Counting the vibrational levels of ⁸⁸Sr²⁺–⁴⁰Ar

Let ρ = r/(2.9 Å) > 0 be the scaled separation in ⁸⁸Sr²⁺–⁴⁰Ar, and u = 1/ρ. Without rotation, in cm⁻¹,

H = −B d²/dρ² + V, B = 0.07297, V = −6380u⁴ + 12570u⁶ − 61460u⁸ + 93790u¹⁰ − 54420u¹² + 11290u¹⁴.

B belongs to the reduced mass 27.47 daltons. V was fitted to counterpoise-corrected CCSD(T) energies in a diffuse triple-zeta basis from 2.4 to 7.1 Å (rms error 0.2% of the depth), so its coefficients are not the true long-range constants. The rounded numbers define H, whose continuum starts at 0.

Bound the number N of negative eigenvalues, and the scattering length of this model. All claims are about this model, not about experiment.

Bounds on the scattering length, and figures marked "at least" or "at most", are rounded outwards (lower ones down, upper ones up).

The substitution ψ(ρ) = ρφ(u) turns ⟨H⟩/B into ∫(φ′² + qφ²)du, where bound states have φ(0) = 0, and

q = V/(Bu⁴) ≈ −87430 + 172300u² − 842300u⁴ + 1285000u⁶ − 745800u⁸ + 154700u¹⁰.

The long tail is now a finite well, since q ≥ 0 beyond u ≈ 1.19135. Bargmann's bound is the integral of u|q| over that well, about 62048.03 − 86754.95 + 401367.25 − 652001.86 + 429558.66 − 105404.29 = 48812.84, so N ≤ 48812.

The curve Au⁶ − Cu⁴ is solvable at zero energy, by u·exp(−√(A/B)u²/2) times Laguerre polynomials, and gains a level each time C/√(AB) passes 3, 7, 11, …. It lies under V for A = 7100 and C = 11940, as 5560 + 5470u² − 61460u⁴ + 93790u⁶ − 54420u⁸ + 11290u¹⁰ ≥ 0. Then C/√(AB) = 524.57, so N ≤ 131.

By Sturm's oscillation theorem, N is the number of nodes of the solution of φ″ = qφ that decays into the repulsive wall; it need not vanish at u = 0. Enclose q between staircases and integrate from a point beyond which q ≥ 0. The higher staircase, started with φ = 0, raises H and can only lose nodes. The lower one, started with φ′ = 0, can only gain them. On 8 steps of 0.15, with the phase 0.15√(−q) of each step in units of π:

u | q at most | phase | nodes so far | q at least | phase | nodes so far
1.2 to 1.05 | 3400 | – | 0 | −48700 | 10.54 | 11
1.05 to 0.9 | −48600 | 10.53 | 10 | −84600 | 13.89 | 24
0.9 to 0.75 | −84500 | 13.88 | 24 | −94400 | 14.67 | 39
0.75 to 0.6 | −86100 | 14.01 | 38 | −94300 | 14.66 | 54
0.6 to 0.45 | −77600 | 13.30 | 52 | −86200 | 14.02 | 68
0.45 to 0.3 | −76500 | 13.21 | 65 | −77900 | 13.33 | 81
0.3 to 0.15 | −77800 | 13.32 | 78 | −84000 | 13.84 | 95
0.15 to 0 | −83900 | 13.83 | 92 | −87500 | 14.12 | 109

These staircases give 92 ≤ N ≤ 109. Once the two counts agree, no level crosses zero between the staircases, and the scattering length −2.9φ′(0)/φ(0) Å lies between theirs. Starting from u = 1.3:

steps | N | scattering length (Å) | time
16 | 98 to 107 | no bound | 70 ms
64 | 101 to 103 | no bound | 300 ms
256 | 102 to 103 | no bound | 30 ms
1024 | 102 | [−1444, −478] | 100 ms
4096 | 102 | [−940, −741] | 400 ms
16384 | 102 | [−859, −811] | 1.5 s
65536 | 102 | [−841, −828] | 5.8 s

So ⁸⁸Sr²⁺–⁴⁰Ar has exactly 102 vibrational levels in this model. Bargmann's integral is 479 times that, and the solvable curve has 29 too many. The semiclassical count, the integer part of ∫√(−q)du/π + 1/4 = 102.746, is right. Gribakin and Flambaum's estimate of the length is −857.504 tan 102.2459163π = −835.8 Å, which is not excluded. Some other isotopes, with 65536 steps:

pair | B | semiclassical | N | scattering length (Å)
⁸⁶Sr²⁺–³⁶Ar | 0.07907 | 98.71 | 98 | [−655.0, −645.8]
⁸⁸Sr²⁺–³⁶Ar | 0.07855 | 99.04 | 99 | [6676, 7073]
⁸⁷Sr²⁺–³⁸Ar | 0.07587 | 100.77 | 100 | [−948, −933]
⁸⁸Sr²⁺–³⁸Ar | 0.07561 | 100.94 | 100 | [−4536, −4365]

Gaps and ratios use the printed bounds unless stated. Intermediate decimals and uncertified values are each rounded from full precision.